Zero-range trimers of two identical ²³Na bosons and one ¹⁷⁴Yb atom

Two identical ²³Na bosons and one ¹⁷⁴Yb atom are at rest in the continuum, with orbital angular momentum L = 0. Units are such that ħ²/2m = 1 and 23/174. The ²³Na–¹⁷⁴Yb and ²³Na–²³Na pairs have zero-range s-wave forces, which act only while the third particle's wave number q is below Λ = 1. The scattering length is a₁ = −50, −200, −3000, ∞, 1000, 300 or 10 for the first, with a₂ = −50. Enclose the trimers' energies E = −B.

Bounds and ranges are rounded outwards (lower ends down, upper ends up), with λ and each entry of Schur's maximum rounded up. Percentage excesses come from the printed bounds.

Counting levels. Below the dimer threshold, the number of levels under −B equals the number of eigenvalues above 1 of the Skorniakov–Ter-Martirosian kernel K(q, q′) on 0 < q < Λ (Birman–Schwinger). With k = ħ²/2m, a pair ij and its spectator l have kinetic energy κp² + νq², where κ = kᵢ + kⱼ and ν = kₗ + kᵢkⱼ/κ, and d(q) is the pair's inverse scattering amplitude. Passing a particle k from a pair κ to a pair κ′ contributes w/(π sin φ) times the Legendre function Q₀(z) = artanh(1/z), where sin φ = k/√(κκ′) and w counts the exchanges:
²³Na–¹⁷⁴Yb has κ = 197/174 and ν = 220/197, so d₁(q) = √(0.9864q² + (174/197)B) − 1/a₁;
²³Na–²³Na has κ = 2 and ν = 55/87, so d₂(q) = √((55/174)q² + (1/2)B) − 1/a₂;
w = 1 and sin φ ≈ 0.1168 give K₁₁ ≈ 2.726 Q₀[((197/174)q² + (197/174)q′² + B)/((23/87)qq′)]/√(d₁(q) d₁(q′));
w = √2 and sin φ ≈ 0.6645 give K₁₂ ≈ 0.6774 Q₀[(2q² + (197/174)q′² + B)/(2qq′)]/√(d₁(q) d₂(q′)).
K is symmetric, and its other blocks vanish. These decimals are rounded, and everything is calculated from the unrounded κ, ν and sin φ.

Scale invariance. At B = 1/a = 0 and without the cut-off, each block multiplies q^(is − 1/2) by 2w sinh(φs)/[s sin 2φ cosh(πs/2)], with q measured in units of √κ. At s = 0 these form the matrix [1.0092, 2.0701; 2.0701, 0], whose top eigenvalue is at most λ = 2.636. It falls to 1 at s₀ ∈ [1.08841, 1.08842], so when every a is infinite there is an Efimov tower, with energy ratios tending to exp(2π/s₀) ≈ 321.4. Since Q₀ is positive and falls as B grows, Schur's test rules out levels below −B if d(q) ≥ λq√(ν/κ) for all q < Λ. Take a₁ = ∞. The worst q is Λ, so B ≤ max of κ(λΛ√(ν/κ) + 1/a)² − νΛ², that is of 6.65 and 3.65.

Sharper tests. A trace of K² or K⁴ below 1 also excludes levels. For two-sided bounds, K is interpolated at n Gauss points on each of about 6 panels (more at shallower depths). Analyticity bounds the error in the Hilbert–Schmidt norm by a δ ∝ 3⁻ⁿ, and no eigenvalue moves by more. For the lowest level:
test | B ≥ | B ≤ | its excess over the best lower bound | time
Schur's test | – | 6.65 | 12879% | <0.01 s
tr K² < 1 | – | 0.0930 | 82% | 0.04 s
tr K⁴ < 1 | – | 0.0581 | 13% | 0.06 s
n = 7, δ ≈ 0.065 | 0.025 | 0.072 | 41% | 0.1 s
n = 10, δ ≈ 0.0024 | 0.0506 | 0.0519 | 1.3% | 0.1 s
n = 14, δ ≈ 3.0×10⁻⁵ | 0.051229 | 0.051246 | 0.016% | 0.1 s
n = 19, δ ≈ 1.2×10⁻⁷ | 0.05123774 | 0.05123792 | 0.00035% | 0.1 s
At that level K's largest eigenvalues in size are about 1.000, −0.607, 0.190, −0.123 and 0.038; all but the 1 are slack in the traces. The leading eigenvector is 62% ²³Na–¹⁷⁴Yb and 38% ²³Na–²³Na. As the depth below threshold shrinks, the three highest eigenvalues rise (uncertified; the trace runs over all, unrounded):
depth | first | second | third | tr K²
5 | 0.0444 | 0.00021 | 1.4×10⁻⁶ | 0.002726
0.5 | 0.3868 | 0.0230 | 0.00173 | 0.2051
0.05 | 1.006 | 0.1929 | 0.0390 | 1.441
0.005 | 1.466 | 0.4864 | 0.1552 | 3.296
0.0005 | 1.718 | 0.7637 | 0.3163 | 4.935
5×10⁻⁶ | 1.873 | 1.071 | 0.5917 | 6.722
5×10⁻⁸ | 1.889 | 1.155 | 0.7473 | 7.432

The spectrum, with n = 19 (14 for the last column) and up to five levels. Depths are measured from the threshold.
a₁ | threshold B | depths of the levels | any other is shallower than
−50 | 0 | [0.04561, 0.04562] | 1×10⁻⁹
−200 | 0 | [0.04979, 0.04980] | 1×10⁻⁹
−3000 | 0 | [0.05114, 0.05115]; [2.098×10⁻⁵, 2.100×10⁻⁵] | 1×10⁻⁹
∞ | 0 | [0.05123, 0.05124]; [2.497×10⁻⁵, 2.498×10⁻⁵] | 1×10⁻⁹
1000 | 1.132×10⁻⁶ | [0.05152, 0.05153]; [3.696×10⁻⁵, 3.697×10⁻⁵] | 1×10⁻⁹
300 | 1.258×10⁻⁵ | [0.05219, 0.05220]; [6.244×10⁻⁵, 6.245×10⁻⁵] | 1×10⁻⁹
10 | 0.01132 | [0.07390, 0.07391] | 1×10⁻⁶
At a₁ = −50, −200 and −3000 the trimer is Borromean, as no pair binds.